Glauber dynamics of a soft Widom–Rowlinson mixture on the anisotropic honeycomb lattice

Every site of the anisotropic honeycomb lattice (each site has 2 zigzag bonds and 1 vertical bond) has a particle A or B, or none (0). A configuration's weight has a factor 1/2 per zigzag bond that joins A to B, 0 per vertical bond that joins A to B and 3/2 per particle. At rate 1 each site is redrawn given the rest. Bound the generator's least nonzero decay rate Δ, for all large periodic systems whose sides are multiples of 6 cells.

All bounds and ranges are rounded outwards (lower limits down, upper ones up). The percentage width comes from the printed bounds.

Dobrushin's bound. A one-site difference between two coupled copies heals at rate 1. It spreads to a neighbour no faster than its influence, the total variation by which it changes that neighbour's law. So Δ ≥ 1 − Σ influence. Throughout, outside neighbours are treated as independent, even if shared or adjacent, which only adds cases. A site's law, as one neighbour (the partner) changes, with one row for each value of its odds, up to symmetry:
other neighbours | odds A:0:B without the partner | odds if the partner is A, 0, B | influence
zigzag bond:
zigzag 0, vertical 0 | 3:2:3 | 6:4:3, 3:2:3, 3:4:6 | 3/13
zigzag A, vertical A | 3:2:0 | 3:2:0, 3:2:0, 3:4:0 | 6/35
zigzag A, vertical B | 0:4:3 | 0:8:3, 0:4:3, 0:4:3 | 12/77
zigzag A, vertical 0 | 6:4:3 | 12:8:3, 6:4:3, 3:4:3 | 51/230
vertical bond:
zigzag AB | 3:4:3 | 3:4:0, 3:4:3, 0:4:3 | 3/7
zigzag 00 | 3:2:3 | 3:2:0, 3:2:3, 0:2:3 | 3/5
zigzag A0 | 6:4:3 | 3:2:0, 6:4:3, 0:4:3 | 3/5
zigzag AA | 12:8:3 | 3:2:0, 12:8:3, 0:8:3 | 3/5
Here 1 − (2·3/13 + 1·3/5) is −4/65, so it fails.

Pairs. Minus the generator is a sum H of projectors hₓ = 1 − (conditional average over site x), which commute unless adjacent, so H² ≥ H + Σ{h,h′} over bonds. Also {h,h′} ≥ −c(h + h′), with c the two sites' maximal correlation given the rest. The largest distinct values:
bond | their odds without each other | joint weights | c²
zigzag | 3:2:3, 3:2:3 | [[18,12,9], [12,8,12], [9,12,18]] | 9/169
vertical | 3:2:3, 3:2:3 | [[9,6,0], [6,4,6], [0,6,9]] | 9/25
So the largest c on each bond equals the largest influence, and this gains nothing on Dobrushin.

The coefficient of h may depend on the other sites, which h leaves alone. An exact check shows {h,h′} + ah + a′h′ ≥ 0 with these a, listed by the site's odds without its partner, for partner A, 0, B:
zigzag bond: 3:2:0 → 0.071, 0.049, 0.287; 6:4:3 → 0.19, 0.161, 0.257; 3:2:3 → 0.25, 0.194, 0.25; 3:4:0 → 0.039, 0.065, 0.348; 3:4:6 → 0.257, 0.161, 0.19; 0:4:3 → 0.348, 0.065, 0.039; 0:2:3 → 0.287, 0.049, 0.071
vertical bond: 12:8:3 → 0.751, 0.513, 0.195; 6:4:3 → 0.772, 0.481, 0.541; 3:4:3 → 0.567, 0.377, 0.567; 3:4:6 → 0.541, 0.481, 0.772; 3:8:12 → 0.195, 0.513, 0.751; 3:2:3 → 0.793, 0.504, 0.793
Over its bonds, a site's a add up, for example, to 2·0.19 + 0.513 = 0.893 amid zigzag AA, vertical 0; 0.071 + 0.049 + 0.772 = 0.892 amid zigzag A0, vertical A; 0.161 + 0.25 + 0.481 = 0.892 amid zigzag A0, vertical 0; 0.257 + 0.257 + 0.377 = 0.891 amid zigzag AB, vertical 0; 2·0.194 + 0.504 = 0.892 amid zigzag 00, vertical 0; 0.161 + 0.25 + 0.481 = 0.892 amid zigzag 0B, vertical 0; 2·0.19 + 0.513 = 0.893 amid zigzag BB, vertical 0. The largest possible sum is 0.893, so Δ ≥ 0.107.

Clusters. A semidefinite program shares the products in H² among the bonds and the connected sets of k sites, so that each set's Σb{h,h′} + Σah is ≥ 0 for every boundary. Then Δ ≥ 1 − Σa, summed over the sets that contain a site.
k | shapes | boundary cases | Δ ≥ (each a constant) | Δ ≥ (each a depends on the neighbours) | unknowns in the latter | seconds
2 | 2 | 49 | fails (≈ −0.062) | 0.109 | 39 | 0.08
3 | 2 | 259 | 0.0835 | 0.184 | 149 | 2
Without the positive products of non-neighbours, k = 3 gives 0.140.

Upper bound. Δ ≤ ⟨H²⟩/⟨H⟩ for any test function. Take Σεₓuₓ, with u = 1, 0, −1 on A, 0, B and ε of one sign. With dₓ = hₓuₓ, the ratio is 1 + 2Σ_bonds Re(ε*ε′)⟨dd′⟩/Σ_sites |ε|²⟨d²⟩. Each average lies between its extremes over all boundary conditions of a surrounding patch:
patch | ⟨d²⟩ | ⟨dd′⟩ zigzag | ⟨dd′⟩ vertical | Δ ≤
6 sites (0.01 s) | 0.363 to 0.449 | −0.066 to −0.0436 | −0.217 to −0.176 | 0.414
10 sites (0.04 s) | 0.383 to 0.41 | −0.0594 to −0.0466 | −0.207 to −0.181 | 0.332
12 sites (0.2 s) | 0.387 to 0.408 | −0.0561 to −0.0482 | −0.202 to −0.185 | 0.311
Per cell, the last is 1 + (−4·0.0482 − 2·0.185)/(2·0.408). So 0.184 ≤ Δ ≤ 0.311, a width of 41% of the upper bound.